Testing a local energy checked on a grid for a quartic single well

(a) A particle on the line has H = −d²/dx² + V with V = x⁴ − x³ − 4x (ħ²/2m = 1). E₀ is its lowest energy. Let C be the least value of Hξ/ξ at x = −2, −1, 0, 1 and 2, where ξ > 0 has −ξ′/ξ = x² − 3/2. Prove or refute the claim E₀ ≥ C.
(b) As in (a), with V = 4x⁴ − x³ − 4x and −ξ′/ξ = x².
(c) As in (a), with V = 9x⁴ − x³ − 4x and −ξ′/ξ = 2x.

Bounds are rounded outwards (lower ones down, upper ones up). Gaps and percentages come from the rounded numbers as printed.

(a) The local energy is x⁴ − x³ − 4x + 2x − (x⁴ − 3x² + 9/4) = −x³ + 3x² − 2x − 9/4, with the values
  x = −2: 8 + 12 + 4 − 9/4 = 87/4
  x = −1: 1 + 3 + 2 − 9/4 = 15/4
  x = 0: −9/4
  x = 1: −1 + 3 − 2 − 9/4 = −9/4
  x = 2: −8 + 12 − 4 − 9/4 = −9/4
so C = −9/4 = −2.25. But at x = 4 it is −64 + 48 − 8 − 9/4 = −105/4, which is lower, so Barta's inequality with ξ does not give C.

For real W(x), integrating ‖ψ′ + Wψ‖² by parts gives H = A†A + U, with A = d/dx + W and U = V + W′ − W². As A†A ≥ 0, E₀ ≥ inf U, and a number lies under U if the difference can be written with no negative term. With W = kx² + bx + a, U = (1 − k²)x⁴ − (2bk + 1)x³ − (2ak + b²)x² + (−2ab + 2k − 4)x + b − a², and inf U is largest near a = −1.49, b = 0.322 and k = 0.806. For W = 4x²/5 + x/3 − 3/2,
  W′ = 8x/5 + 1/3 and W² = 16x⁴/25 + 8x³/15 − 103x²/45 − x + 9/4
  U = 9x⁴/25 − 23x³/15 + 103x²/45 − 7x/5 − 23/12
  U + 67/30 = (9/25)(x² − 115x/54 + 5/6)² + (91/1620)(x − 99/91)² + 1/5460 ≥ 0
so E₀ ≥ −67/30 > −2.234. That exceeds C, so the claim is true here.

Upper bound. The mean energy of any trial state is at least E₀. Take ψ = φ = e^(−5(x − 11/10)²/4), so that ψ′/φ = 11/4 − 5x/2. Averaging over the normalized φ², x is Gaussian with mean 11/10 and variance 1/5, so ⟨x⟩ = 11/10, ⟨x²⟩ = 141/100, ⟨x³⟩ = 1991/1000 and ⟨x⁴⟩ = 30361/10000. Then
  kinetic = ⟨25x²/4 − 55x/4 + 121/16⟩ = 141/16 − 121/8 + 121/16 = 5/4
  potential = ⟨x⁴ − x³ − 4x⟩ = 30361/10000 − 1991/1000 − 22/5 = −33549/10000
and E₀ ≤ 5/4 − 33549/10000 < −2.104.

So −2.234 ≤ E₀ ≤ −2.104, a gap of 5.5% of the zero-point energy (2.38). Numerically (uncertified) E₀ ≈ −2.1664. On the same scale the lower bound misses it by 2.8%, and the upper by 2.6%. C = −2.25 lies below the numerical E₀ by 3.5% of that scale.

(b) The local energy is 4x⁴ − x³ − 4x + 2x − x⁴ = 3x⁴ − x³ − 2x, with the values
  x = −2: 48 + 8 + 4 = 60
  x = −1: 3 + 1 + 2 = 6
  x = 0: 0
  x = 1: 3 − 1 − 2 = 0
  x = 2: 48 − 8 − 4 = 36
so C = 0. But at x = 1/2 it is 3/16 − 1/8 − 1 = −15/16, which is lower, so Barta's inequality with ξ does not give C.

With W = kx² + bx + a, U = (4 − k²)x⁴ − (2bk + 1)x³ − (2ak + b²)x² + (−2ab + 2k − 4)x + b − a², and inf U is largest near a = −0.880, b = 1.14 and k = 1.20. For W = x² + 3x/2 − 1,
  W′ = 2x + 3/2 and W² = x⁴ + 3x³ + x²/4 − 3x + 1
  U = 3x⁴ − 4x³ − x²/4 + x + 1/2
  U − 1/6 = 3x⁴ − 4x³ − x²/4 + x + 1/3 = 3(x² − 2x/3 − 3/10)² + (13/60)(x − 6/13)² + 67/3900 ≥ 0
so E₀ ≥ 1/6 > 0.16. That exceeds C, so the claim is true here.

Upper bound. Take ψ = φ = e^(−3(x − 1/2)²/2), so that ψ′/φ = 3/2 − 3x. Averaging over the normalized φ², x is Gaussian with mean 1/2 and variance 1/6, so ⟨x⟩ = 1/2, ⟨x²⟩ = 5/12, ⟨x³⟩ = 3/8 and ⟨x⁴⟩ = 19/48. Then
  kinetic = ⟨9x² − 9x + 9/4⟩ = 15/4 − 9/2 + 9/4 = 3/2
  potential = ⟨4x⁴ − x³ − 4x⟩ = 19/12 − 3/8 − 2 = −19/24
and E₀ ≤ 3/2 − 19/24 = 17/24 < 0.71.

So 0.16 ≤ E₀ ≤ 0.71, a gap of 20% of the zero-point energy (2.79). Numerically (uncertified) E₀ ≈ 0.608. On the same scale the lower bound misses it by 16%, and the upper by 3.7%. C = 0 lies below the numerical E₀ by 22% of that scale.

(c) The local energy is 9x⁴ − x³ − 4x + 2 − 4x², with the values
  x = −2: 144 + 8 − 16 + 8 + 2 = 146
  x = −1: 9 + 1 − 4 + 4 + 2 = 12
  x = 0: 2
  x = 1: 9 − 1 − 4 − 4 + 2 = 2
  x = 2: 144 − 8 − 16 − 8 + 2 = 114
so C = 2. But at x = 1/2 it is 9/16 − 1/8 − 1 − 2 + 2 = −9/16, which is lower, so Barta's inequality with ξ does not give C.

Take ψ = φ = e^(−3(x − 1/4)²/2), so that ψ′/φ = 3/4 − 3x. Averaging over the normalized φ², x is Gaussian with mean 1/4 and variance 1/6, so ⟨x⟩ = 1/4, ⟨x²⟩ = 11/48, ⟨x³⟩ = 9/64 and ⟨x⁴⟩ = 115/768. Then
  kinetic = ⟨9x² − 9x/2 + 9/16⟩ = 33/16 − 9/8 + 9/16 = 3/2
  potential = ⟨9x⁴ − x³ − 4x⟩ = 345/256 − 9/64 − 1 = 53/256
and E₀ ≤ 3/2 + 53/256 = 437/256 < 1.71. That is less than C, so the claim is false.

A valid lower bound. With W = kx² + bx + a, U = (9 − k²)x⁴ − (2bk + 1)x³ − (2ak + b²)x² + (−2ab + 2k − 4)x + b − a², and inf U is largest near a = −0.675, b = 1.81 and k = 1.28. For W = 4x²/3 + 5x/3 − 2/3,
  W′ = 8x/3 + 5/3 and W² = 16x⁴/9 + 40x³/9 + x² − 20x/9 + 4/9
  U = 65x⁴/9 − 49x³/9 − x² + 8x/9 + 11/9
  U − 799/768 = 65x⁴/9 − 49x³/9 − x² + 8x/9 + 419/2304 = (x + 1/4)²[(65/9)(x − 163/260)² + 37/520] + x²/6 ≥ 0
so E₀ ≥ 799/768 > 1.04.

So 1.04 ≤ E₀ ≤ 1.71, a gap of 21% of the zero-point energy (3.17). Numerically (uncertified) E₀ ≈ 1.611. On the same scale the lower bound misses it by 18%, and the upper by 3.1%. C = 2 lies above the numerical E₀ by 12% of that scale.